Ground-state bootstrap of coupled anharmonic modes

On the whole of ℝ², with ħ = 1, H = 0.125p_x² + 0.5p_y² + V and
  V = −2x² + x⁴ − 2y² + 0.5y⁴ + 0.5xy².
Bound the ground energy E₀ on both sides.

Bounds, including derived ones, are rounded outwards (lower ones down, upper ones up). Widths and growth factors come from the printed numbers, and keep two significant digits.

The ground state is invariant under y → −y. The partial derivatives of V are
  V_x = 4x³ + 0.5y² − 4x
  V_y = 2y³ + xy − 4y
Stationarity, ⟨[H, O]⟩ = 0, gives
  O = xp_x: ⟨p_x²⟩ = 16⟨x⁴⟩ + 2⟨xy²⟩ − 16⟨x²⟩
  O = yp_y: ⟨p_y²⟩ = 2⟨y⁴⟩ + ⟨xy²⟩ − 4⟨y²⟩
  O = p_x: 4⟨x³⟩ + 0.5⟨y²⟩ − 4⟨x⟩ = 0
So E₀ = ⟨ε⟩, with ε = 3x⁴ + 1.5y⁴ + 1.25xy² − 4x² − 4y².

Every state has ⟨O†O⟩ ≥ 0, and the ground state also has ⟨O†[H, O]⟩ ≥ 0, as O cannot lower its energy. For O = ∂_x + W, with a polynomial W, these are ⟨P⟩ ≥ 0 and ⟨N⟩ ≥ 0, where
  P = 4xV_x + W² − W_x, N = ½V_xx − 2WV_x + 0.125W_x² + 0.5W_y², and likewise in the other variables, with their own ⟨p²⟩ from above as the first term of P.

From below:
  O = ∂_x + 2.6 + 0.3x − 2.7x² + 0.3y²: P₁ = 23.29x⁴ − 1.62x²y² + 0.09y⁴ − 1.62x³ + 2.18xy² − 29.95x² + 1.56y² + 6.96x + 6.46
  O = ∂_y + 0.2y: P₂ = 2y⁴ + xy² − 3.96y² − 0.2
  ε − 0.125P₁ − 0.5P₂ = 0.08875x⁴ + 0.2025x²y² + 0.48875y⁴ + 0.2025x³ + 0.4775xy² − 0.25625x² − 2.215y² − 0.87x − 0.7075
This equals −3.44 + vᵀGv, where the positive pivots of G's Gaussian elimination show that it is a sum of squares:
  v = (y², x², x, 1), G = [0.48875, 0.10125, 0.23875, −1.1075; 0.10125, 0.08875, 0.10125, −0.26; 0.23875, 0.10125, 0.26375, −0.435; −1.1075, −0.26, −0.435, 2.7325], pivots ≈ 0.49, 0.068, 0.11, 0.054
Hence E₀ ≥ −3.44.

From above:
  O = ∂_x + 2.9x: N₃ = −23.2x⁴ − 2.9xy² + 29.2x² − 0.94875
  O = ∂_y + 1.3y: N₄ = −5.2y⁴ − 2.6xy² + 13.4y² + 0.5x − 1.155
  −ε − 0.134N₃ − 0.293N₄ − 0.033V_x = 0.1088x⁴ + 0.0236y⁴ − 0.132x³ − 0.0996xy² + 0.0872x² + 0.0573y² − 0.0145x + 0.4655475
This equals 0.4 + 0.03y² + vᵀGv:
  v = (y², x², x, 1), G = [0.0236, 0, −0.0498, 0.01365; 0, 0.1088, −0.066, −0.04; −0.0498, −0.066, 0.1672, −0.00725; 0.01365, −0.04, −0.00725, 0.0655475], pivots ≈ 0.024, 0.11, 0.022, 0.043
Hence E₀ ≤ −0.4.

Give weight 1 to x and y and weight 2 to each momentum. Both conditions, for all O up to a total weight, and stationarity, for products of two such O, form a semidefinite program in the moments. Its least and greatest ⟨H⟩ bound E₀, and its duals are checked exactly. The width between the bounds is relative to the zero-point energy, E₀ − min V ≈ 2.21.

constraints | free moments | lower | upper | width | seconds
⟨V⟩ with position moments only | 8 | −4.2130 | none | — | 0.02
weight 2, without ⟨O†[H, O]⟩ ≥ 0 | 7 | −3.37 | none | — | 0.03
weight 2 (8 operators) | 10 | −3.37 | −0.52 | 1.3 | 0.05
weight 3 (16 operators) | 20 | −2.17 | −0.60 | 0.71 | 0.09
weight 4 (30 operators) | 30 | −2.0088 | −1.53 | 0.22 | 0.2
weight 5 (50 operators) | 48 | −1.99955 | −1.961 | 0.017 | 0.7
weight 6 (80 operators) | 65 | −1.998939 | −1.99805 | 4.0×10⁻⁴ | 3
weight 7 (120 operators) | 93 | −1.99891882 | −1.9989139 | 2.2×10⁻⁶ | 13
weight 8 (175 operators) | 119 | −1.99891833 | −1.99891830 | 1.4×10⁻⁸ | 50

Trial states give E₀ ≤ −1.9895 (Hartree product) and E₀ ≤ −1.99891830 (44 oscillator states a variable). The bootstrap's upper bound passes the first at weight 6.

With constraints left out at weight 6, each bound's distance from the opposite end of the best interval, [−1.99891833, −1.99891830], grows by the factor in brackets:

restriction | lower | upper
momenta appear in no product | −2.30 (×15000) | −0.56 (×1700)
no O above weight 2 mixes variables | −2.0007 (×86) | −1.929 (×81)
⟨O†O⟩ only without momenta | −1.99906 (×6.8) | −1.962 (×43)
no O of weight 6 acts on x | −1.998971 (×2.5) | −1.973 (×30)
no O of weight 6 acts on y | −1.99951 (×29) | −1.965 (×39)

The same constraints bound other means. The further columns are uncertified.

mean of | certified at weight 6 | a loose optimum at weight 2, without ⟨O†[H, O]⟩ ≥ 0 | Hartree product state
x | [−0.99137, −0.99119] | −1.03 | −0.99
x² | [1.07692, 1.07723] | 1.14 | 1.08
y² | [2.0190, 2.0213] | 2.53 | 2.02
x²y² | [2.2446, 2.2475] | 2.89 | 2.18
x⁴ | [1.50931, 1.50997] | 1.66 | 1.51
p_x² | [2.83909, 2.83997] | 3.01 | 2.88

The covariance of x² and y² is in [0.0671, 0.0732], so they are correlated. O = y − 0.06xy − 0.02x²y − 0.1y³ has zero mean, ⟨O[H, O]⟩ ≤ 0.1621 and ⟨O²⟩ ≥ 1.1991, so E₁ − E₀ ≤ 0.136 (diagonalization gives 0.082). The variance of x is at least 0.094, so the dipole sum rule makes its polarizability at least 16 × 0.094² ≥ 0.141.